The hyperfine ground state of a vacancy with 21 nuclei

A spin 1, S₁, has H = Σ A S₁·I (model values, MHz) with 6 × ¹⁴N (I = 1, A = 30), 6 × ¹⁴N (I = 1, A = 20), 3 × ¹⁴N (I = 1, A = 5), 3 × ¹⁴N (I = 1, A = 1) and 3 × ¹⁴N (I = 1, A = −10). Bound the lowest energy E₀.

Bounds are rounded outwards (lower ones down, upper ones up), term by term in the sums for δ. Errors come from the printed bounds.

E₀ is at least the sum of the minima of H's parts, and for spins a ≤ b a dot product lies between −a(b+1) and ab. Nucleus by nucleus, E₀ ≥ −6×30×1×(1 + 1) − 6×20×1×(1 + 1) − 3×5×1×(1 + 1) − 3×1×1×(1 + 1) − 3×10×1×1 = −666.

Call the groups' total spins S₂ to S₆. A star of bonds has no sign problem, so by Perron–Frobenius the ground state has each at its largest size, K = 6×1 = 6 for S₂, 6×1 = 6 for S₃, 3×1 = 3 for S₄, 3×1 = 3 for S₅ and 3×1 = 3 for S₆. Lieb–Mattis gives its total spin, S = |6 + 6 + 3 + 3 − 3 − 1| = 14. The collinear state gives E₀ ≤ −1×(30×6 + 20×6 + 5×3 + 1×3 + 10×3) = −348, and group by group E₀ ≥ −30×1×(6 + 1) − 20×1×(6 + 1) − 5×1×(3 + 1) − 1×1×(3 + 1) − 10×1×3 = −404.

Slice the couplings into nested layers, each with one coupling to a sum of spins S(…):
  10 S₁·S₂ ≥ −10×1×(6 + 1) = −70
  15 S₁·S(2,3) ≥ −15×1×(12 + 1) = −195
  4 S₁·S(2,3,4) ≥ −4×1×(15 + 1) = −64
  S₁·S(2,3,4,5) ≥ −1×1×(18 + 1) = −19
  −10 S₁·S₆ ≥ −10×1×3 = −30
So E₀ ≥ −378.

The negative couplings give at least −30, and the positive ones can be treated better. Split S₁ into 2 spins 1/2, and minimize each alone. For spin 1/2 and A > 0 the ground state has every group up and the central spin down, mixed with single flip-flops. Its energy is −ΣAK/2 − δ, where the secular equation reads δ = Σ A²K/(2ΣAK + 2δ − A). Here 2ΣAK = 636 and A²K = 30²×6 = 5400, 20²×6 = 2400, 5²×3 = 75, 1²×3 = 3. The right side falls with δ, so upper and lower bounds alternate, starting from half the largest A:
  δ ≤ 15 gives δ ≥ 5400/636 + 2400/646 + 75/661 + 3/665 ≥ 8.49 + 3.71 + 0.11 + 0.004 = 12.314
  δ ≥ 12.314 gives δ ≤ 5400/630.628 + 2400/640.628 + 75/655.628 + 3/659.628 ≤ 8.57 + 3.75 + 0.12 + 0.005 = 12.445
  δ ≤ 12.445 gives δ ≥ 5400/630.89 + 2400/640.89 + 75/655.89 + 3/659.89 ≥ 8.559 + 3.744 + 0.114 + 0.004 = 12.421
  δ ≥ 12.421 gives δ ≤ 5400/630.842 + 2400/640.842 + 75/655.842 + 3/659.842 ≤ 8.56 + 3.746 + 0.115 + 0.005 = 12.426
So E₀ ≥ −30 − 2×(636/4 + 12.426) = −372.852.

From above, couple spins of sizes a and b to c (a ⊗ b → c), step by step. In a coupled state Sᵢ acts as gᵢS(X) (projection theorem), with g = 1 at first. Joining X to Y adds the energy G times the product S(X)·S(Y), where G = Σ A gᵢgⱼ over the bonds between them:
  Align S(1,6) to 4: g = 1/4 for spin 1 and 3/4 for spin 3, inner bonds −10×3 = −30.
  Align S(2,3) to 12: g = 1/2.
  Align S(4,5) to 6: g = 1/2.
  S(1,6) with S(2,3), 4 ⊗ 12 → 8: product (72 − 20 − 156)/2 = −52, G = 30×(1/4)×(1/2) + 20×(1/4)×(1/2) = 6.25, energy −325; g scales by (20 − 52)/72 = −4/9 and 13/9.
  S(1,2,3,6) with S(4,5), 8 ⊗ 6 → 14: product (210 − 72 − 42)/2 = 48, G = 5×(−1/9)×(1/2) + 1×(−1/9)×(1/2) = −1/3, energy −16.
So E₀ ≤ −30 − 325 − 16 = −371, with S = 14.

Diagonalizing 1017 states certifies −372.53 ≤ E₀ ≤ −372.52 MHz. Measured from the upper end, and relative to the 24.52 that it gains below the collinear state, the errors are 1197% for nuclei, 128% for groups, 22% for layers, 1.4% for δ and 6.2% for the coupled state. At total Sᶻ = 14, ⟨Sᶻ⟩ ≈ −0.906 for S₁, 5.816 for S₂, 5.864 for S₃, 2.982 for S₄, 2.999 for S₅ and −2.755 for S₆.